Ising model on the trellis lattice, with J₁, J₂, J₂′, J₆ and h

The infinite trellis lattice has sites (0,0), (0,1), repeated with periods (2,0) and (1,2), with metric R² = x² + 3y². Each site has a spin σ = ±1, and H = Σ J σᵢσⱼ − Σ h σᵢ, counting each pair once, with couplings labelled by symmetry class.

class | R² | example | pairs per site
1 | 3 | (0,0) to (0,1) | 1/2
2 | 4 | (1,−1) to (0,0) | 1
2′ | 4 | (0,0) to (2,0) | 1
6 | 16 | (0,0) to (4,0) | 1

Bound the ground-state energy per site, E₀, for (J₁, J₂, J₂′, J₆, h) = (3, 1, −1, 1, 5), (−20, 18, 5, 4, 5), (−5, 2, 4, 1, 4), (3, −1, 2, 1, 7), (3, 1, 1, 1, 8) and (3, 1, 1, 1, 1).

With spatial averages M = ⟨σ⟩ and C = ⟨σᵢσⱼ⟩, the energy per site is E = (1/2)J₁C₁ + J₂C₂ + J₂′C₂′ + J₆C₆ − hM. An inequality that holds in every state of a small cluster can be averaged over all the cluster's symmetry images. That makes it a linear constraint on these moments in any configuration, periodic or not. Below, a, b, c, … are the values on a cluster's sites, in order, and brackets give the classes of their pairs. Each step adds a constraint that the last optimum violates, and minimizes E again. The steps were picked from a wider search, with the final certificate known.

For (3, 1, −1, 1, 5), E = −5M + (3/2)C₁ + C₂ − C₂′ + C₆. Term by term, E ≥ −19/2 at the moments (M, C₁, C₂, C₂′, C₆) = (1, −1, −1, 1, −1).
On the pair a (0,0), b (0,1) [in class 1], L₁ = ⟨(1−a)(1−b)⟩ = 1 − 2M + C₁ ≥ 0. It was −2 at the last optimum; now linear programming gives E ≥ −13/2 at (1, 1, −1, 1, −1).
On (0,0), (4,0) [in class 6], L₂ = ⟨(1−a)(1−b)⟩ = 1 − 2M + C₆ ≥ 0. It was −2; now E ≥ −9/2 at (1, 1, −1, 1, 1).
On (1,−1), (0,0) [in class 2], L₃ = ⟨(1−a)(1−b)⟩ = 1 − 2M + C₂ ≥ 0. It was −2, but (0, −1, −1, 1, −1) still reaches −9/2.
On the straight row a (−2,0), b (0,0), c (2,0) [ab, bc in class 2′; ac in 6], ⟨(a−b+c)²⟩ = 3 − 4C₂′ + 2C₆ ≥ 1, as the sum is odd, so L₄ = 1 − 2C₂′ + C₆ ≥ 0. It was −2; now E ≥ −7/2 at (0, −1, −1, 0, −1).
On (1,−1), (0,0), (2,0) [ab, ac in 2; bc in 2′], (a+b+c)² ≥ 1 gives L₅ = 1 + 2C₂ + C₂′ ≥ 0. It was −1; now E ≥ −33/10 at (1/5, −3/5, −3/5, 1/5, −3/5).
The certificate is E + 33/10 = (3/2)L₁ + (2/5)L₂ + (3/5)L₃ + (3/5)L₄ + (1/5)L₅, in which no term is negative. From above, a search of periodic cells suggests σ = −1 only where 2x − y ≡ 0, 1, 4, 5 mod 10 (10-site cell). Per cell 4 of 5, 8 of 10, 4 of 10 and 8 of 10 pairs are antiparallel, which matches the optimum, so E₀ = −33/10.
Relative to the ordering energy (a uniformly random configuration’s energy minus this one’s), 33/10, the gap went 188%, 97%, 36%, 36%, 6.1%, 0, and dropping one constraint reopens it to 67% (L₁), 6.1% (L₂), 36% (L₃), 36% (L₄) or 6.1% (L₅). For general couplings the multipliers are J₁/2 on L₁, (4J₂′ + 8J₆ + h − J₁ − 2J₂)/10 on L₂, (J₂ + 2h − 2J₁ − 2J₂′ − 4J₆)/5 on L₃, (J₁ + 2J₂ − 4J₂′ + 2J₆ − h)/10 on L₄ and (J₁ + 2J₂ + J₂′ + 2J₆ − h)/5 on L₅. Varying h alone, the proof holds for 7/2 ≤ h ≤ 6. Below 7/2 the structure is beaten by σ = −1 only where 2x − y ≡ 0, 3, 7, 12 mod 16 (8-site cell), with moments (0, −1, −1/2, 0, −1). Above 6 it is beaten by σ = +1 everywhere, with moments (1, 1, 1, 1, 1).

For (−20, 18, 5, 4, 5), E = −5M − 10C₁ + 18C₂ + 5C₂′ + 4C₆. With L₁ to L₅, E ≥ −116/5 at (1/5, 1, −3/5, 1/5, −3/5).
The certificate is E + 116/5 = (21/10)L₂ + (2/5)L₃ + (19/10)L₄ + (44/5)L₅ + 10(1 − C₁). Take σ = −1 only where x ≡ 0, 2 mod 5 (10-site cell). Per cell 0 of 5, 8 of 10, 4 of 10 and 8 of 10 pairs are antiparallel, which matches the optimum, so E₀ = −116/5.
Relative to the ordering energy, 116/5, dropping one constraint reopens the gap to 4.5% (L₂), 3.4% (L₃), 16% (L₄) or 59% (L₅). As C₆ = −3/5 + (4/5)L₂ − (4/5)L₃ + (1/5)L₄ + (2/5)L₅, any configuration within ε of E₀ has −3/5 − 2ε ≤ C₆ ≤ −3/5 + (8/21)ε.

For (−5, 2, 4, 1, 4), E = −4M − (5/2)C₁ + 2C₂ + 4C₂′ + C₆. With L₁ to L₅, E ≥ −17/2 at (1/2, 1, 0, −1, 0).
On (0,0), (2,0) [in class 2′], L₆ = ⟨(1−a)(1−b)⟩ = 1 − 2M + C₂′ ≥ 0. It was −1; now E ≥ −15/2 at (0, 1, 0, −1, −1).
On the sites of L₄, (a+b+c)² ≥ 1 gives L₇ = 1 + 2C₂′ + C₆ ≥ 0. It was −2; now E ≥ −37/6 at (1/3, 1, −1/3, −1/3, −1/3).
The certificate is E + 37/6 = (1/3)L₂ + L₅ + (5/3)L₆ + (2/3)L₇ + (5/2)(1 − C₁). Take σ = −1 only where x ≡ 0 mod 3 (6-site cell). Per cell 0 of 3, 4 of 6, 4 of 6 and 4 of 6 pairs are antiparallel, which matches the optimum, so E₀ = −37/6.
Relative to the ordering energy, 37/6, the gap went 38%, 22%, 0, and dropping one constraint reopens it to 22% (L₅), 22% (L₆) or 22% (L₇). Dropping just L₂ costs nothing. The simpler choice of σ = −1 only where 2x − y ≡ 0, 7 mod 8 (4-site cell) has moments (0, 1, 0, −1, 1), so the certificate's nonzero term is L₂ = 2, and it lies (1/3)·2 = 2/3 above the lower bound.

For (3, −1, 2, 1, 7), E = −7M + (3/2)C₁ − C₂ + 2C₂′ + C₆. With L₁ to L₇, E ≥ −29/6 at (1/3, −1/3, 1, −1/3, −1/3).
On the sites of L₅, (b+c−a)² ≥ 1 gives L₈ = 1 − 2C₂ + C₂′ ≥ 0. It was −4/3; now E ≥ −25/6 at (1/3, −1/3, 1/3, −1/3, −1/3).
The certificate is E + 25/6 = (3/2)L₁ + (5/6)L₂ + (7/6)L₆ + (1/6)L₇ + (1/2)L₈. Take σ = −1 only where 2x + 3y ≡ 0, 1 mod 6 (6-site cell). Per cell 2 of 3, 2 of 6, 4 of 6 and 4 of 6 pairs are antiparallel, which matches the optimum, so E₀ = −25/6.
Relative to the ordering energy, 25/6, the gap went 16%, 0, and dropping one constraint reopens it to 56% (L₁), 20% (L₂), 22% (L₆), 8.0% (L₇) or 16% (L₈). For general couplings the multipliers are J₁/2 on L₁, (4J₆ + h − J₁ − J₂ − 2J₂′)/6 on L₂, (J₂ + 2J₂′ + 2h − 2J₁ − 4J₆)/6 on L₆, (J₁ + J₂ + 2J₂′ + 2J₆ − h)/6 on L₇ and −J₂/2 on L₈. Varying h alone, the proof holds for 7/2 ≤ h ≤ 8. Below 7/2 the structure is beaten by σ = −1 only where 2x − 3y ≡ 0, 1, 5, 12 mod 16 (8-site cell), with moments (0, −1, 1/2, 0, −1). Above 8 it is beaten by σ = +1 everywhere, with moments (1, 1, 1, 1, 1).

For (3, 1, 1, 1, 8), E = −8M + (3/2)C₁ + C₂ + C₂′ + C₆. With L₁ to L₈, E ≥ −25/6 at (1/3, −1/3, −1/3, −1/3, −1/3).
The certificate is E + 25/6 = (3/2)L₁ + L₂ + (2/3)L₃ + (1/6)L₅ + (5/6)L₆. Take σ = −1 only where 2x − y ≡ 0, 1 mod 6 (6-site cell). Per cell 2 of 3, 4 of 6, 4 of 6 and 4 of 6 pairs are antiparallel, which matches the optimum, so E₀ = −25/6.
Relative to the ordering energy, 25/6, dropping one constraint reopens the gap to 56% (L₁), 20% (L₂), 32% (L₃) or 13% (L₆). Dropping just L₅ costs nothing. The simpler choice of σ = +1 everywhere has moments (1, 1, 1, 1, 1), so the certificate's nonzero term is L₅ = 4, and it lies (1/6)·4 = 2/3 above the lower bound.

For (3, 1, 1, 1, 1), E = −M + (3/2)C₁ + C₂ + C₂′ + C₆. With L₁ to L₈, E ≥ −3 at (0, −1, −1/2, 0, −1).
The certificate is E + 3 = (1/2)L₁ + (1/2)L₅ + (1/4)L₇ + (1 + C₁) + (3/4)(1 + C₆). Take σ = −1 only where 2x − y ≡ 0, 3, 7, 12 mod 16 (8-site cell). Per cell 4 of 4, 6 of 8, 4 of 8 and 8 of 8 pairs are antiparallel, which matches the optimum, so E₀ = −3.
Relative to the ordering energy, 3, dropping one constraint reopens the gap to 17% (L₅) or 17% (L₇). Dropping just L₁ costs nothing. As M = −(1/2)L₁ + (1/2)(1 + C₁), any configuration within ε of E₀ has −ε ≤ M ≤ (1/2)ε.

The searches whose results were kept took 0.4 s.